Inner projections for two charged anyons with statistics parameter 1/3 in a trap

Two anyons in a plane gain the phase exp(iπα), α = 1/3, on exchange, and their wavefunction vanishes at contact. They have H = ½(p₁² + p₂² + r₁² + r₂²) + V in oscillator units, with V = 8/r at distance r. E is the third level with relative angular momentum −2 + α and an unexcited centre of mass.

Bounds are rounded outwards (lower ones down, upper ones up). Gaps come from the printed numbers.

Write the state as f(r) times the free r^(5/3) exp(−r²/4). On f, H = 11/3 + K + V, and means ⟨…⟩ have the weight r^(13/3) exp(−r²/2). Here Krᵏ = k rᵏ − k(k + 10/3) rᵏ⁻², so Kr = −(13/3)/r + r, Kr² = −32/3 + 2r², Kr³ = −19r + 3r³ and Kr⁴ = −(88/3)r² + 4r⁴. Its levels are 0, 2, 4, 6, 8, 10, … ⟨Krᵏ⟩ = 0 and ⟨r⟩ = μ = √2 Γ(19/6)/Γ(8/3) ≈ 2.204228 give ⟨r⁻¹⟩ = (3/13)μ, ⟨r²⟩ = 16/3, ⟨r³⟩ = (19/3)μ, ⟨r⁴⟩ = 352/9, ⟨r⁵⟩ = (475/9)μ, ⟨r⁶⟩ = 9856/27, ⟨r⁷⟩ = (14725/27)μ, ⟨r⁸⟩ = 335104/81 and ⟨r⁹⟩ = (544825/81)μ.

Schwarz's inequality gives V ≥ |g⟩⟨g|/⟨g²/V⟩ for any g. Choosing g = (K − ε)f makes this weaker repulsion solvable: it lifts as many of K's levels above ε as the quadratic form G = ⟨fg⟩ + ⟨g²/V⟩ has negative directions. Try f = 1 − (3/8)r² + (9/352)r⁴, with Kf = 4 − (3/2)r² + (9/88)r⁴ and 1/V = r/8:
⟨f²⟩ = ⟨1 − (3/4)r² + (135/704)r⁴ − (27/1408)r⁶ + (81/123904)r⁸⟩ = 1 − 4 + 15/2 − 7 + 119/44 = 9/44
⟨rf²⟩ = ⟨r − (3/4)r³ + (135/704)r⁵ − (27/1408)r⁷ + (81/123904)r⁹⟩ = μ − (19/4)μ + (7125/704)μ − (14725/1408)μ + (544825/123904)μ = (38385/123904)μ.
So G ≈ 0.085358(ε − 4)² − 0.20455(ε − 4), negative from 4.000 to 6.396. K's next level is 6, so this proves only E − 11/3 ≥ 6.

At ε = 6.97, two of four levels must be lifted:
f = 1 + 3.802r − 4.784r² + 1.649r³ − 0.1733r⁴
g ≈ −16.4753/r + 44.0593 − 54.0289r + 28.8599r² − 6.54653r³ + 0.514701r⁴ (used unrounded)
⟨fg⟩ ≈ −0.8015
⟨g²/V⟩ ≈ 0.5710;
f = 1 − 10.1r + 14.22r² − 6.129r³ + 0.8003r⁴
g ≈ 43.7667/r − 158.65 + 176.748r − 94.1489r² + 24.3321r³ − 2.37689r⁴ (used unrounded)
⟨fg⟩ ≈ −6.92189
⟨g²/V⟩ ≈ 6.91875.
G ≈ [[−0.2305, −0.000139], [−0.000139, −0.00314]] is negative definite, so E − 11/3 ≥ 6.97. Bazley's projection on 3, 4, 8, 16 and 32 of K's eigenfunctions gives 6.000, 7.0728, 7.07402, 7.07458 and 7.074746.

Building f from the first n of 1, r, r², …, with Rayleigh–Ritz in the same, encloses E − 11/3. Gaps are relative to V's shift of this level, about 3.07.
n | lower | upper | gap | time
6 | 7.0708 | 7.0781 | 0.24% | 20 ms
8 | 7.0747928429 | 7.0747928446 | 5.5×10⁻⁸% | 30 ms
So 10.7414595095 ≤ E ≤ 10.7414595113.